The spinless Salpeter equation for a particle of mass 1 in a sum of two powers

In the continuum in three dimensions (ħ = c = 1), H = √(p² + 1) + V(r), with V = r^(3/2) − 4/√r. Bound the lowest level E for ℓ = 0, 1 and 2. Gaps are relative to the kinetic energy, without the rest mass.

Bounds are rounded outwards (lower ones down, upper ones up). Gaps and other percentages come from the printed numbers.

Two local substitutes for the root give lower bounds. One is Herbst's inequality, which in the sector ℓ is |p| ≥ C/r with C = 2Γ(ℓ/2 + 1)²/Γ(ℓ/2 + ½)². It's applied after √(p² + 1) ≥ s|p| + √(1 − s²) for any s in [0, 1]. The other uses that the square root is operator monotone: for any φ(r), 1 + p² ≥ M = 1 + φ′ + (2ℓ + 2)φ/r − φ², so H ≥ V + √M if M ≥ 0. From above, the root lies below each tangent (1 + p² + μ²)/(2μ), which gives a Schrödinger operator, and Ritz's method can take it exactly in momentum space. All bounds are proved in interval arithmetic. Brackets show the gap to the best bound on the other side.

For ℓ = 0, where the kinetic energy is about 4.15 (uncertified):
- With C = 2/π and s = 0.99, V + 0.99C/r ≥ −6.316, with its minimum at r ≈ 0.098, and the mass adds about 0.141, so E ≥ −6.18 (54%).
- φ = 1.6/(0.2 + r) gives M = 1 + 3.2/(r(0.2 + r)) − 4.16/(0.2 + r)² and E ≥ −5.00 (26%), tightest at r ≈ 0.17.
- φ = 2.11/(0.2 + r) − 2.5e^(−5r) gives M = 1 + 4.22/(r(0.2 + r)) − 6.5621/(0.2 + r)² − 5e^(−5r)/r + 12.5e^(−5r) + 10.55e^(−5r)/(0.2 + r) − 6.25e^(−10r) and E ≥ −4.74 (20%), tightest at r ≈ 0.18.
- The best φ solves a Klein–Gordon problem: a validated node count shows 1 + p² ≥ max(−4.46 − V, 0)², so E ≥ −4.46 (13%).
- The nonrelativistic tangent μ = 1 adds 1 to the level of p²/2 + V, at most −2.712, so E ≤ −1.71 (66%).
- The tangent μ = 4.5 adds about 2.361 to the level of p²/9 + V, at most −5.576, so E ≤ −3.21 (30%).
- The radial function e^(−5.7r) has ⟨V⟩ ≈ −8.826 and ⟨p²⟩ = 32.49, so Jensen's inequality would put its kinetic term below 5.788. Its momentum density, ∝ p²/(p² + 32.49)⁴, gives about 4.978, so E ≤ −3.84 (15%).
- Polynomials of 4, 6 and 8 terms times e^(−8r) give E ≤ −3.9080, −3.9182 and −3.9196 (1.4 s).
So −4.46 ≤ E ≤ −3.9196, a gap of 13%. The last Ritz step gained 0.26% of that.

For ℓ = 1, where the kinetic energy is about 2.86 (uncertified):
- With C = π/2 and s = 0.97, V + 0.97C/r ≥ −2.276, with its minimum at r ≈ 0.44, and the mass adds about 0.243, so E ≥ −2.04 (30%).
- φ = 8.5/(2 + r) gives M = 1 + 34/(r(2 + r)) − 80.75/(2 + r)² and E ≥ −1.41 (8.3%), tightest at r ≈ 0.58.
- φ = 8.54/(2 + r) − 5r e^(−5r) gives M = 1 + 34.16/(r(2 + r)) − 81.4716/(2 + r)² − 25e^(−5r) + 25r e^(−5r) + 85.4r e^(−5r)/(2 + r) − 25r²e^(−10r) and E ≥ −1.36 (6.6%), tightest at r ≈ 0.42.
- The best φ gives E ≥ −1.267 (3.3%).
- The nonrelativistic tangent μ = 1 adds 1 to the level of p²/2 + V, at most −0.5170, so E ≤ 0.483 (61%).
- The tangent μ = 3.8 adds about 2.0316 to the level of p²/7.6 + V, at most −2.9364, so E ≤ −0.904 (13%).
- The radial function r e^(−4.1r) has ⟨V⟩ ≈ −5.0405 and ⟨p²⟩ = 16.81, so Jensen's inequality would put its kinetic term below 4.2202. Its momentum density, ∝ p⁴/(p² + 16.81)⁶, gives about 3.8703, so E ≤ −1.170 (3.4%).
- Polynomials of 4, 6 and 8 terms times r e^(−6r) give E ≤ −1.17075, −1.17205 and −1.17211 (1.8 s).
So −1.267 ≤ E ≤ −1.17211, a gap of 3.3%. The last Ritz step gained under 0.1% of that.

For ℓ = 2, where the kinetic energy is about 2.83 (uncertified):
- With C = 8/π and s = 0.96, V + 0.96C/r ≥ −0.71, with its minimum at r ≈ 0.74, and the mass adds about 0.280, so E ≥ −0.43 (23%).
- φ = 10/(2 + r) gives M = 1 + 60/(r(2 + r)) − 110/(2 + r)² and E ≥ −0.07 (9.9%), tightest at r ≈ 0.88.
- φ = 12.9/(2 + r) − 1.1r/(0.04 + r²) gives M = 1 + 77.4/(r(2 + r)) − 7.7/(0.04 + r²) − 179.31/(2 + r)² + 28.38r/((2 + r)(0.04 + r²)) + 0.99r²/(0.04 + r²)² and E ≥ 0.06 (5.3%), tightest at r ≈ 0.88.
- The best φ gives E ≥ 0.166 (1.6%).
- The nonrelativistic tangent μ = 1 adds 1 to the level of p²/2 + V, at most 1.0286, so E ≤ 2.029 (66%).
- The tangent μ = 3.8 adds about 2.0316 to the level of p²/7.6 + V, at most −1.6468, so E ≤ 0.385 (7.7%).
- The radial function r² e^(−4r) has ⟨V⟩ ≈ −3.6622 and ⟨p²⟩ = 16, so Jensen's inequality would put its kinetic term below 4.1232. Its momentum density, ∝ p⁶/(p² + 16)⁸, gives about 3.8750, so E ≤ 0.213 (1.7%).
- Polynomials of 4, 6 and 8 terms times r² e^(−4r) give E ≤ 0.21057, 0.21050 and 0.21050 (2.0 s).
So 0.166 ≤ E ≤ 0.21050, a gap of 1.6%. The last Ritz step gained under 0.1% of that.

The step from ℓ = 0 to ℓ = 1 is therefore between 2.65 and 3.29.